A one-dimensional mixture of two Bose gases and one Fermi gas with contact repulsion

Spinless particles fill an infinite line, with ħ = 1, total density 1 and pair potentials λc δ(x − x′). We bound the ground-state energy per particle, E, at λ = 0.05, 0.2, 0.5 and 2.

Species | Density | Mass | c with A | c with B | c with C
A (boson) | 0.8 | 1 | 3 | 3 | 0
B (boson) | 0.1 | 4 | 3 | 4 | 2
C (fermion) | 0.1 | 4 | 0 | 2 | –

Bounds on E and e(γ) are rounded outwards (lower ones down, upper ones up). Gaps come from the printed numbers.

A Lieb–Liniger gas of density n, inverse mass μ and coupling g has the energy density μn³e(γ)/2, with γ = g/(μn). Here e rises from γ at weak coupling to π²/3, and is enclosed from its integral equation, at the unrounded γ. The lowest state of any symmetry is bosonic, so this is a lower bound for any set of species that share μ and g. Split H into such pieces, where the μ's of those that hold a species add to at most its 1/mass, and the g's of those that hold a pair to at most its λc. The pieces' energies add to a lower bound. Like fermions never meet, so their coupling counts as ∞.

λ | Piece | n | μ | g | γ | e(γ) ≥ | Energy
0.05 | AB | 0.9 | 0.25 | 0.094 | 0.418 | 0.3143 | 0.02864
0.05 | A | 0.8 | 0.75 | 0.056 | 0.0933 | 0.08179 | 0.01570
0.05 | C | 0.1 | 0.25 | ∞ | ∞ | 3.289 | 0.00041
So E ≥ 0.0447. Unused coupling: AB 0.056, BB 0.106, BC 0.1.
0.2 | AB | 0.9 | 0.25 | 0.25 | 1.11 | 0.6923 | 0.06309
0.2 | A | 0.8 | 0.75 | 0.35 | 0.583 | 0.4160 | 0.07987
0.2 | C | 0.1 | 0.25 | ∞ | ∞ | 3.289 | 0.00041
So E ≥ 0.1433. Unused coupling: AB 0.35, BB 0.55, BC 0.4.
0.5 | AB | 0.9 | 0.25 | 0.52 | 2.31 | 1.153 | 0.1051
0.5 | A | 0.8 | 0.75 | 0.98 | 1.63 | 0.9154 | 0.1758
0.5 | C | 0.1 | 0.25 | ∞ | ∞ | 3.289 | 0.0004
So E ≥ 0.281. Unused coupling: AB 0.98, BB 1.48, BC 1.
2 | AB | 0.9 | 0.25 | 1.8 | 8.00 | 2.146 | 0.1956
2 | A | 0.8 | 0.75 | 4.2 | 7.00 | 2.042 | 0.3921
2 | C | 0.1 | 0.25 | ∞ | ∞ | 3.289 | 0.0004
So E ≥ 0.588. Unused coupling: AB 4.2, BB 6.2, BC 4.

From above, a group of species shares one Lieb–Liniger wavefunction, with μ averaged over its particles and g over its pairs. Groups that overlap are independent, and add the mean field λc n n′ for each two of their species. Separate domains divide the line; n is then the density inside one, and its energy is weighted by its share.

λ | Group | Domain (share) | n | μ | g | γ | e(γ) ≤ | Energy
0.05 | A | 1 (0.88) | 10/11 | 1 | 0.15 | 0.165 | 0.1384 | 0.04575
0.05 | C | 1 (0.88) | 5/44 | 0.25 | ∞ | ∞ | 3.290 | 0.00053
0.05 | B | 2 (0.12) | 5/6 | 0.25 | 0.2 | 0.960 | 0.6195 | 0.00538
So E ≤ 0.0517.
0.2 | A | 1 (0.89) | 80/89 | 1 | 0.6 | 0.668 | 0.4646 | 0.15015
0.2 | C | 1 (0.89) | 10/89 | 0.25 | ∞ | ∞ | 3.290 | 0.00052
0.2 | B | 2 (0.11) | 10/11 | 0.25 | 0.8 | 3.52 | 1.481 | 0.01530
So E ≤ 0.1660.
0.5 | A | 1 (0.9) | 8/9 | 1 | 1.5 | 1.69 | 0.9365 | 0.2960
0.5 | C | 1 (0.9) | 1/9 | 0.25 | ∞ | ∞ | 3.290 | 0.0005
0.5 | B | 2 (0.1) | 1 | 0.25 | 2 | 8.00 | 2.147 | 0.0268
So E ≤ 0.324.
2 | A | 1 (0.91) | 80/91 | 1 | 6 | 6.83 | 2.023 | 0.6254
2 | C | 1 (0.91) | 10/91 | 0.25 | ∞ | ∞ | 3.290 | 0.0005
2 | B | 2 (0.09) | 10/9 | 0.25 | 8 | 28.8 | 2.879 | 0.0444
So E ≤ 0.671.

Method | λ = 0.05 | λ = 0.2 | λ = 0.5 | λ = 2
E ≥, pieces of one species (0.03 s per λ) | 0.0404 | 0.1313 | 0.258 | 0.537
E ≥, pieces of up to two species (0.04 s) | 0.0447 | 0.1433 | 0.281 | 0.588
E ≥, pieces of up to three species (0.04 s) | 0.0447 | 0.1433 | 0.281 | 0.588
E ≤, all independent | 0.0535 | 0.1835 | 0.389 | 1.058
E ≤, one group | 1.3982 | 1.3982 | 1.399 | 1.399
E ≤, all apart | 0.0756 | 0.2195 | 0.411 | 0.831
E ≤, best grouping | 0.0517 | 0.1660 | 0.324 | 0.671
best gap/upper bound | 14% | 14% | 13% | 12%